Replacing the long-range repulsion in a 12-dot piece of the triangular lattice by a short-range lower bound

The dots, with one orbital each, lie on a triangular grid:

 1   2           3
   4   5   6   7   8   9
        10          11  12

The 17 nearest-neighbour bonds are 1–2, 4–5–6–7–8–9, 11–12, 1–4, 2–4, 2–5, 3–7, 3–8, 5–10, 6–10, 8–11, 9–11 and 9–12. The Hamiltonian is H = −t Σ hᵢⱼ + U Σ nᵢ↑nᵢ↓ + Σ Vᵢⱼnᵢnⱼ, where hᵢⱼ = Σσ (c†ᵢσ cⱼσ + h.c.) hops along a bond. Here t = 1 and U = 4, so energies are in units of t. The last sum has each pair of dots once. At r spacings apart, Vᵢⱼ is 1.6/r rounded to 0.01.

E₀ is the lowest energy of this finite extended Hubbard model with three electrons. How much of the repulsion can a short-range model keep, while staying below it as an operator?

Bounds are rounded outwards (lower ones down, upper ones up), and the uniform repulsion W is rounded down. Errors come from the printed numbers.

Up to one-body terms the repulsion is ½Σᵢⱼ Vᵢⱼnᵢnⱼ, with Vᵢᵢ = U. Its rows for inequivalent dots are:
dot 1: 4.00, 1.60, 0.40, 1.60, 0.92, 0.60, 0.44, 0.35, 0.29, 0.60, 0.30, 0.26
dot 2: 1.60, 4.00, 0.53, 1.60, 1.60, 0.92, 0.60, 0.44, 0.35, 0.80, 0.37, 0.30
dot 3: 0.40, 0.53, 4.00, 0.44, 0.60, 0.92, 1.60, 1.60, 0.92, 0.60, 0.80, 0.60
dot 4: 1.60, 1.60, 0.44, 4.00, 1.60, 0.80, 0.53, 0.40, 0.32, 0.92, 0.35, 0.29
dot 5: 0.92, 1.60, 0.60, 1.60, 4.00, 1.60, 0.80, 0.53, 0.40, 1.60, 0.44, 0.35
dot 6: 0.60, 0.92, 0.92, 0.80, 1.60, 4.00, 1.60, 0.80, 0.53, 1.60, 0.60, 0.44

Put xᵢ = nᵢ − ρᵢ, with ρ = (0.21, 0.3, 0.14, 0.31, 0.33, 0.21, 0.21, 0.33, 0.31, 0.14, 0.3, 0.21) rounded from the symmetry-averaged density of H's numerical ground state, so that Σxᵢ = 0; all eigenvalues below are on such neutral vectors. If V − W is positive semidefinite on them, dropping ½x·(V − W)x can only lower the energy. This is Onsager's argument, and it leaves the repulsion W and a one-body potential. The simpler model's ground state, tried in the full H, also gives an upper bound. A uniform on-site W can be as large as V's least eigenvalue, 1.811, whose charge pattern is (0.18, −0.18, 0.02, −0.22, 0.45, −0.43, 0.43, −0.45, 0.22, −0.02, 0.18, −0.18). With W = 1.81, the dropped term's mean in H's numerical ground state is spread over V's eigenvectors as follows.

eigenvalue v | ⟨x²⟩ along it | ½(v − 1.81)⟨x²⟩
1.811 | 0.2681 | 0.0001
1.915 | 0.2855 | 0.015
2.069 | 0.2163 | 0.028
2.338 | 0.2679 | 0.071
2.403 | 0.2854 | 0.085
2.560 | 0.1940 | 0.073
2.600 | 0.2162 | 0.085
2.720 | 0.2341 | 0.107
3.985 | 0.1659 | 0.180
4.950 | 0.1273 | 0.200
7.453 | 0.0719 | 0.203

A small semidefinite program then chooses, for each of three ranges, a W that is positive semidefinite on neutral vectors and makes that mean nearly least, and V − W ⪰ 0 is checked exactly after rounding. The table has one entry of each symmetry class where some W isn't 0.

dot or pair | V | W on-site | W up to one bond | W up to two bonds
1 | 4.00 | 1.86 | 3.20 | 3.53
2 | 4.00 | 2.24 | 2.99 | 3.60
3 | 4.00 | 2.42 | 2.77 | 3.11
4 | 4.00 | 2.28 | 3.02 | 3.57
5 | 4.00 | 1.49 | 2.74 | 3.43
6 | 4.00 | 1.77 | 2.62 | 3.02
1–2 | 1.60 | 0 | 0.79 | 1.24
1–4 | 1.60 | 0 | 0.84 | 1.19
2–4 | 1.60 | 0 | 0.69 | 1.22
2–5 | 1.60 | 0 | 0.53 | 1.14
3–7 | 1.60 | 0 | 0.59 | 0.72
3–8 | 1.60 | 0 | 0.57 | 0.92
4–5 | 1.60 | 0 | 0.56 | 1.15
5–6 | 1.60 | 0 | 0.56 | 0.86
6–7 | 1.60 | 0 | 0.51 | 0.76
1–5 | 0.92 | 0 | 0 | 0.49
2–6 | 0.92 | 0 | 0 | 0.27
2–10 | 0.80 | 0 | 0 | 0.23
3–6 | 0.92 | 0 | 0 | 0.20
3–9 | 0.92 | 0 | 0 | 0.31
4–6 | 0.80 | 0 | 0 | 0.17
5–7 | 0.80 | 0 | 0 | 0.12

Each interacting model's energy is certified by Cholesky factorization in every spin sector, in about 0.05 s. The best determinant found gives −6.043, which is 0.164 above the last row's upper bound. Errors are measured from that bound, as shares of this correlation energy.

W | largest eigenvalue of V − W | dropped term's mean in H's state | Σ⟨nᵢ↑nᵢ↓⟩ in the simpler model | E₀ ≥ | E₀ ≤ | lower bound's error
none (Hartree) | 7.45 | 3.157 | 0.17 | −9.572 | −5.905 | 2052%
uniform on-site | 5.64 | 1.047 | 0.11 | −7.330 | −6.115 | 685%
on-site | 5.46 | 0.846 | 0.11 | −7.127 | −6.120 | 561%
up to one bond | 2.70 | 0.279 | 0.08 | −6.493 | −6.199 | 174%
up to two bonds | 0.71 | 0.084 | 0.07 | −6.292 | −6.206 | 52%
all of V | 0.00 | 0.000 | 0.07 | −6.208 | −6.207 | –

Cutting V off in the fluctuations x, while keeping the one-body potential, isn't safe. Taking U alone or U and the bonds' Vᵢⱼ as W leaves least eigenvalues of −2.19 and −2.17 in V − W, and gives energies of about −4.747 and −5.963, both above E₀.